Weighted clusters for the spin-1/2 ring-exchange model on the body-centred tetragonal lattice, J = (0.8, 1), K = 0.2

Spins 1/2 sit on the infinite body-centred tetragonal lattice (square layers, each over the squares' centres of the last). Its 3D cell has one site (A), and A(0,0,1) is A shifted by (0,0,1) cells. Each cell's six bonds form two symmetry classes:
class 1, J₁ = 0.8: A–A(0,0,1), A–A(1,−1,0) (in a layer, making sheets)
class 2, J₂ = 1: A–A(1,0,0), A–A(0,1,0), A–A(1,0,1), A–A(0,1,1) (between layers, making a connected net)
H = Σ J Sᵢ·Sⱼ + K Σ R counts each bond once, with K = 0.2 and ħ = 1. Each cell has a term R on the ring A–A(0,0,1)–A(1,−1,1)–A(1,−1,0). It is the cyclic permutation of the four spins plus its inverse. Bound the ground-state energy per site, e.

Bounds are rounded outwards (lower ones down, upper ones up). Unless stated otherwise, gaps and percentages come from the printed numbers.

Let c₁, c₂ be the means of ⟨S·S⟩ over each class and r that of ⟨R⟩ over the rings. Then e = 1.6 c₁ + 4c₂ + 0.2 r. One bond has S·S = −3/4, 1/4 at total spin 0, 1, with levels −0.6, 0.2 in class 1; −0.75, 0.25 in class 2. R lies between −2 and 2. Term by term, e ≥ −2 × 0.6 − 4 × 0.75 − 0.4 = −4.6000.

Any state bounds e from above. These repeat a unit along the given cell vectors, perhaps with commuting or disjoint gates on top, so that interval arithmetic can evaluate them on the infinite lattice.
optimized unit | repeated by | e ≤
four unentangled spins | (1,1,1) (1,0,2) (1,−1,−1) | −0.5 + 10⁻⁶
one 4-site cluster | (1,1,1) (1,0,2) (1,−1,−1) | −0.6008
one 4-site cluster joined by one 4-site gate | (1,1,1) (1,0,2) (1,−1,−1) | −0.6953

For Anderson's cluster bound, spread one cell's total couplings, 1.6 for c₁, 4 for c₂ and 0.2 for r, over the matching terms in a cluster, to make an operator W. Averaged over its symmetry copies, ⟨W⟩ = e in the ground state, so e ≥ λ for its lowest eigenvalue λ. The weights can be tuned, and other terms added with weights that cancel over equivalent places, since neither changes that average. These are six of 48 clusters tried with tuned weights, each the best trade-off of bound and simplicity in its size range, except V, picked as a weaker contrast:
I, a triangle with four of its 22 neighbours: A, A(1,0,0), A(0,1,0), A(0,0,−1), A(0,0,1), A(1,0,1), A(0,1,1)
II, a tetrahedron with five of its 24 neighbours: A, A(1,0,0), A(0,1,0), A(0,0,−1), A(1,1,0), A(1,0,−1), A(0,1,−1), A(1,−1,−1), A(−1,1,−1)
III, a class-1 bond with nine of its 18 neighbours: A, A(0,0,1), A(0,0,2), A(−1,0,0), A(0,−1,0), A(1,0,1), A(0,1,1), A(1,−1,0), A(−1,1,0), A(1,−1,1), A(−1,1,1)
IV, a triangle with ten of its 22 neighbours: A, A(1,0,0), A(0,1,0), A(0,0,−1), A(1,0,1), A(0,1,1), A(1,−1,0), A(−1,1,0), A(−1,0,−1), A(0,−1,−1), A(0,0,1), A(1,−1,−1), A(−1,1,−1)
V, A with its twelve neighbours: A, A(0,0,1), A(0,0,−1), A(1,−1,0), A(−1,1,0), A(1,0,0), A(−1,0,0), A(0,1,0), A(0,−1,0), A(1,0,1), A(−1,0,−1), A(0,1,1), A(0,−1,−1)
VI, A with its twelve neighbours and three further sites: A, A(0,0,−1), A(1,−1,0), A(−1,1,0), A(1,0,0), A(0,1,0), A(−1,0,−1), A(0,−1,−1), A(0,0,1), A(−1,0,0), A(0,−1,0), A(1,0,1), A(0,1,1), A(1,−1,−1), A(−1,1,−1), A(0,0,−2)

The table has certified lower bounds on e, with the number of free weights in brackets. The gap is from a row's best bound to the best trial state's energy, relative to 0.7453, that state's depth below the infinite-temperature energy 0.05.
cluster | sites | bonds by class | equal weights | tuned weights | added pair terms | added four-site terms | gap | seconds
I | 7 | 6+8 | −1.5049 | −1.3528 (3) | none free | −1.3450 (5) | 87% | <0.1
II | 9 | 7+14 | −1.4111 | −1.2721 (10) | −1.2668 (14) | −1.1615 (127) | 63% | 2
III | 11 | 10+16 | −1.4373 | −1.1895 (8) | −1.1747 (15) | −1.0983 (154) | 54% | 9
IV | 13 | 13+22 | −1.2322 | −1.0491 (19) | −1.0285 (34) | not run | 45% | 3
V | 13 | 12+24 | −1.2970 | −1.1292 (2) | −1.1292 (3) | −1.0845 (14) | 52% | 1
VI | 16 | 17+28 | −1.1929 | −0.9912 (15) | −0.9587 (33) | not run | 35% | 39
On VI, tuned weights close 41% of the gap from −1.1929 and added pair terms 6.5%.

Number the sites of VI from 1 to 16. Each row's terms share its weight evenly.
for | terms | equal weight | mean in a ground state of that W | tuned weight
c₁ | 1–2 | 8/85 | 0.019 | 0.191
c₁ | 1–3, 1–4 | 16/85 | 0.089 | 0.525
c₁ | 1–9 | 8/85 | 0.218 | 0.392
c₁ | 2–14, 2–15 | 16/85 | −0.302 | −0.058
c₁ | 2–16 | 8/85 | −0.239 | 0.033
c₁ | 3–14, 4–15 | 16/85 | −0.448 | −0.142
c₁ | 5–6, 7–8 | 16/85 | −0.397 | 0.159
c₁ | 5–12, 6–13, 7–10, 8–11 | 32/85 | −0.194 | 0.322
c₁ | 10–11, 12–13 | 16/85 | −0.051 | 0.178
c₂ | 1–5, 1–6, 1–7, 1–8 | 4/7 | −0.112 | 1.065
c₂ | 1–10, 1–11, 1–12, 1–13 | 4/7 | −0.232 | 1.338
c₂ | 2–5, 2–6, 2–7, 2–8 | 4/7 | −0.100 | 0.464
c₂ | 3–5, 3–8, 4–6, 4–7 | 4/7 | −0.046 | 0.358
c₂ | 3–11, 3–12, 4–10, 4–13 | 4/7 | −0.276 | 0.369
c₂ | 5–14, 6–15, 7–15, 8–14 | 4/7 | −0.076 | 0.06
c₂ | 9–10, 9–11, 9–12, 9–13 | 4/7 | −0.277 | 0.346
r | 2–1–3–14, 15–4–1–2 | 0.1 | −1.054 | 0.196
r | 6–13–12–5, 7–10–11–8 | 0.1 | −1.661 | 0.004
Equal weights let c₁ be −0.448 on 3–14 but 0.218 on the equivalent 1–9. Tuning gives these two terms the weights −0.071 and 0.39, and both means become −0.149 in a mixture of the tuned W's lowest states. For total Sᶻ = 1, 2, 3, 4, 5, W's lowest levels are −0.9912, −0.9912, −0.9912, −0.9561, −0.8673, and no other sector goes below the least of them. With these rounded weights, interval Cholesky factorization proves W ≥ −0.9913, so e ≥ −0.9913. The table's −0.9912 comes from a separate certificate, with the weights tuned to seven decimals.

That optimum still tells apart operators that the lattice makes equivalent. Added terms equalize the sets (a), (b) and (c) in turn, each the best of up to four tried, using 13 of the 18 further free weights.
set | added terms | mean just before its turn | weight
(a) | S·S on 2–10, 2–11, 2–12, 2–13 | 0.046 | −0.246
(a) | S·S on 3–6, 3–7, 4–5, 4–8 | 0.103 | 0.089
(a) | S·S on 3–10, 3–13, 4–11, 4–12 | 0.072 | 0.078
(a) | S·S on 5–9, 6–9, 7–9, 8–9 | 0.110 | 0.233
(a) | S·S on 5–15, 6–14, 7–14, 8–15 | 0.089 | −0.064
(a) | S·S on 5–16, 6–16, 7–16, 8–16 | 0.049 | 0.054
(a) | S·S on 10–15, 11–14, 12–14, 13–15 | 0.049 | −0.144
(b) | S·S on 1–14, 1–15 | 0.055 | −0.228
(b) | S·S on 2–3, 2–4 | 0.054 | −0.085
(b) | S·S on 3–9, 4–9 | 0.099 | 0.086
(b) | S·S on 5–13, 6–12, 7–11, 8–10 | 0.132 | 0.265
(b) | S·S on 14–16, 15–16 | −0.110 | −0.038
(c) | S·S on 1–16 | −0.009 | 0.051
(c) | S·S on 2–9 | −0.127 | −0.034
(c) | S·S on 3–4 | −0.119 | −0.01
(c) | S·S on 14–15 | −0.127 | −0.007
The 18 earlier weights are now 0.089, 0.538, 0.443, −0.106, 0.064, −0.212, 0.173, 0.367, 0.244, 1.279, 1.505, 0.291, 0.253, 0.325, −0.014, 0.361, 0.2, 0. With this rounding, W ≥ −0.9624, so e ≥ −0.9624, a gain of 0.0289. With unrounded weights, the three steps bring 37%, 53% and 10% of the gain. The table's −0.9587 comes from a separate certificate, with all 33 free weights tuned to seven decimals.

The best lower bound is the table's entry for VI with added pair terms, whose certificate isn't printed. So −0.9587 ≤ e ≤ −0.6953, which is 0.1953 to 0.4587 below the unentangled state's −0.5. Diagonalizing 15 sites with periods (2,1,2) (2,−2,−1) (1,−1,2) gives an uncertified −0.7259.
uncertified mean | optimum of cluster VI | best trial state | difference × coefficient in e
c₁ | −0.1413 | −0.1018 | 0.0632
c₂ | −0.1316 | −0.1045 | 0.1084
r | −1.0318 | −0.5716 | 0.0920
The last column adds up to 0.2636, which differs from cluster VI's gap of 0.2634 owing to rounding.

Retuning cluster IV, without added terms, at other values of K gives these bounds, beside its uncertified means:
K | e ≥ | c₁ | c₂ | r
−0.4 | −1.7190 | 0.24 | −0.33 | 1.97
−0.2 | −1.3264 | 0.24 | −0.33 | 1.95
0 | −0.9647 | 0.14 | −0.30 | 1.14
0.4 | −1.3167 | −0.17 | −0.12 | −1.44
0.6 | −1.6193 | −0.18 | −0.10 | −1.59
1 | −2.2997 | −0.16 | −0.06 | −1.79
Used as a trial state at another K, the original ground state has energy e + (r)(K − 0.2), which can't be below that row's bound. Since e ≤ −0.6953, K = 0 gives r ≤ (−0.9647 + 0.6953)/(−0.2) ≤ 1.347.